Random isotopes in a harmonic bcc lattice: the zero-point energy

Atoms of mass 1 (A) and 3 (B) on an infinite bcc lattice with A atoms at the corners of cubes and B atoms at their centres move in three dimensions. A spring along the unit vector d costs ½K(d·(x_i − x_j))², with K = 1 to first neighbours (4 springs per atom). Independently, with probability 1/2, each B atom has its mass multiplied by 4.
Bound the quantum ground-state energy per atom, e, with ħ = 1.

Bounds and ranges, including those in percent, are rounded outwards (lower ends down, upper ends up). Gaps and other percentages come from the printed bounds.

Let ξ = 1 or 1/4 be the factor on a B atom's inverse mass, so that ξ_k = ⟨ξᵏ⟩ = 5/8, 17/32, 65/128, 257/512. With D the force-constant matrix in mass-weighted coordinates, e = ½ tr √D per atom. This is 1.81342 to 1.81566 if every ξ = 1, and 1.50706 to 1.50837 if every ξ = 1/4. It is jointly concave in the ξ's and, as a trace norm, jointly convex in their square roots. By Jensen's inequality, the uniform crystal with ξ = 5/8 gives e ≤ 1.6848, and that with ξ = 9/16 = ⟨√ξ⟩² gives e ≥ 1.6579. With Φ the force constants, D has the spectrum of D′ = √Φ M⁻¹ √Φ, which is linear in the ξ's. Raising one ξ lowers D′^(−1/2), and with it the slope of e in any other, so e is also concave in the probability. Two pure domains thus give e ≥ 1/2 × 1.81342 + 1/2 × 1.50706 ≥ 1.6602.

At most μ₀ = 3 modes per atom can have ω > 0. The moments μ_k = tr Dᵏ per atom are sums over closed walks on the atoms. Staying has the matrix weight Σ K ddᵀ/m, and stepping along a spring −K ddᵀ/m. Using one B atom j times brings a factor ξ_j:
μ₁ = 4 + (4/3)ξ₁ = 29/6
μ₂ = 32/3 + (8/3)ξ₁ + (32/27)ξ₂ = 350/27
μ₃ = 256/9 + (32/3)ξ₁ + (32/9)ξ₂ + (256/243)ξ₃ = 9121/243
μ₄ = 2048/27 + (1024/27)ξ₁ + (1216/81)ξ₂ + (392/243)ξ₁² + (1024/243)ξ₃ + (2048/2187)ξ₄ = 1938049/17496

Now 2e sums ω over the modes, and μ_k sums ω²ᵏ. By Hölder's inequality, e ≤ ½√(μ₀μ₁) ≤ 1.9040 and e ≥ ½√(μ₁³/μ₂) ≥ 1.4756. Polynomials that are nonnegative for ω ≥ 0 and have no odd power beyond ω, summed over the modes, do better:
(ω − 1)²(ω − 1.5)²(ω² + 5ω + 7.75) = ω⁶ − 8ω⁴ + 36.4375ω² − 46.875ω + 17.4375 ≥ 0, so 93.75e ≤ 17.4375μ₀ + 36.4375μ₁ − 8μ₂ + μ₃, or e ≤ 1.7308.
ω(ω − 1)²(ω − 2)²(11ω³ + 66ω² + 139ω + 108) = 11ω⁸ − 114ω⁶ + 411ω⁴ − 740ω² + 432ω ≥ 0, so 864e ≥ 740μ₁ − 411μ₂ + 114μ₃ − 11μ₄, or e ≥ 1.5155.

Such polynomials with n double roots need the moments up to μ_2n, and the best roots are Gauss nodes. The moments are exact, from an expansion in the fluctuations of ξ with the listed number of terms.
n | μ_2n/μ_(2n−1) | terms | e ≥ | e ≤ | gap/upper bound | seconds from n − 1 to n
2 | 2.95 | 1768 | 1.593 | 1.692 | 5.9% | 0.01
3 | 3.00 | 10648 | 1.627 | 1.679 | 3.1% | 0.06
4 | 3.05 | 58544 | 1.6452 | 1.6672 | 1.3% | 0.3
5 | 3.09 | 303952 | 1.6521 | 1.6660 | 0.83% | 2
6 | 3.13 | 1545216 | 1.6563 | 1.6643 | 0.48% | 11
The moments haven't caught up with the lower bound from uniform crystals, and 1.6602 ≤ e ≤ 1.6643.

The random mixture lies at most 0.25% above two pure domains. At other probabilities, with n = 5 or the domains for the lower bound:
probability | μ₁ | μ₂ | e ≥ | e ≤ | excess over domains
0.1 | 157/30 | 1918/135 | 1.7827 (domains) | 1.7876 | at most 0.28%
0.25 | 61/12 | 371/27 | 1.7368 (domains) | 1.7423 | at most 0.32%
0.75 | 55/12 | 329/27 | 1.5836 (domains) | 1.5893 | at most 0.36%
0.9 | 133/30 | 1582/135 | 1.5376 (domains) | 1.5429 | at most 0.34%